An off-centre donor in a flat parabolic wire

The confinement has ω_x = 0.5. In effective atomic units and without spin, H = ½p² + 0.125(x − 0.5)² − 1/r. Enclose E, the second level with even parity under y → −y, in the 2D continuum.

Bounds, including intermediate ones, are rounded outwards (lower ones down, upper ones up). Gaps and percentages come from the printed numbers.

Expanded, H = H₀ − 1/r with H₀ = ½p² + 0.125x² − 0.125x + 0.03125. Its normal modes have Ω = 0.5 along x, and motion along y is free. So its spectrum in the sector starts at E₀ = 0.25.

Dropping the harmonic terms leaves the Coulomb level n = 3/2, so E ≥ −2/9. Giving 0.42p² to the attraction puts its level n = 3/2 at −(2/9)/0.84. Then H₀ − 0.42p² starts at 0.25·√0.16 ≥ 0.1000. Together, E ≥ −0.1646.

To prove E ≥ ε, show that H − ε has at most one negative eigenvalue. For a share t of the kinetic energy, write H − ε = [t(p² + λ²)/2 − 1/r] + W. The bracket is diagonal in the Sturmians, which are Coulomb functions with the common exponent λ and ⟨1/r⟩ = 1. Its entries are tλn − 1, with n = radial nodes + |m| + ½, so only the first few are negative. If W ≥ 0, then W ≥ WP(PWP)⁻¹PW for any projector P (Aronszajn), and with P on a few Sturmians that leaves a finite matrix.

Now P takes all Sturmians with n ≤ N. The upper bound is Rayleigh–Ritz's in the same shells, with its own λ, and both are checked in interval arithmetic.
N | functions | λ | t | lower | upper | gap/binding | seconds, given λ
3/2 | 3 | 1.2 | 0.39 | −0.086 | 0.14 | 0.91 | 0.01
5/2 | 6 | 0.9 | 0.51 | −0.037 | 0.068 | 0.42 | 0.02
9/2 | 15 | 1 | 0.404 | −0.011 | 0.014 | 0.10 | 0.02
13/2 | 28 | 1.2 | 0.295 | −0.0029 | 0.0032 | 0.024 | 0.02
19/2 | 55 | 1.5 | 0.199 | −0.00028 | 0.00071 | 0.0040 | 0.03
27/2 | 105 | 2 | 0.117 | 0.000311 | 0.000402 | 3.6e-4 | 0.05
39/2 | 210 | 2 | 0.117 | 0.0003740 | 0.00037668 | 1.1e-5 | 0.1
55/2 | 406 | 2 | 0.117 | 0.000376166 | 0.000376208 | 1.7e-7 | 0.4
The binding energy obeys 0.249623792 ≤ E₀ − E ≤ 0.249623834, and relative gaps use its lower end. The earlier lower bounds fall short of the best upper one by 89% (free atom) and 66% (shared kinetic energy).

Keeping only the lowest angular momenta, at N = 39/2 and the same λ, with t searched afresh:
max abs(m) | its weight in ψ at N = 55/2 (uncertified) | lower | upper
0 | 0.5938 | −0.46 | 0.25
1 | 0.1564 | −0.18 | 0.085
2 | 0.1949 | −0.061 | 0.042
3 | 0.0220 | −0.017 | 0.022
4 | 0.0239 | −0.010 | 0.0099

The best Ritz function's moments (uncertified) are ⟨1/r⟩ ≈ 0.551, ⟨x²⟩ ≈ 1.55, ⟨y²⟩ ≈ 8.76 and ⟨x⟩ ≈ 0.765.

Other levels, bounded the same way:
sector | level | lower | upper | level − E ≥ | ≤
odd in y | 1 | −0.06179 | −0.06178 | −0.06217 | −0.06215
even in y | 1 | −1.94722 | −1.94718 | −1.94760 | −1.94755

Varying a factor on the confining frequencies:
factor | E₀ | binding at least | at most
0.3 | 0.075 | 0.25287 | 0.25290
0.7 | 0.175 | 0.25252 | 0.25254
1 | 0.25 | 0.24962 | 0.24963
1.4 | 0.35 | 0.24654 | 0.24655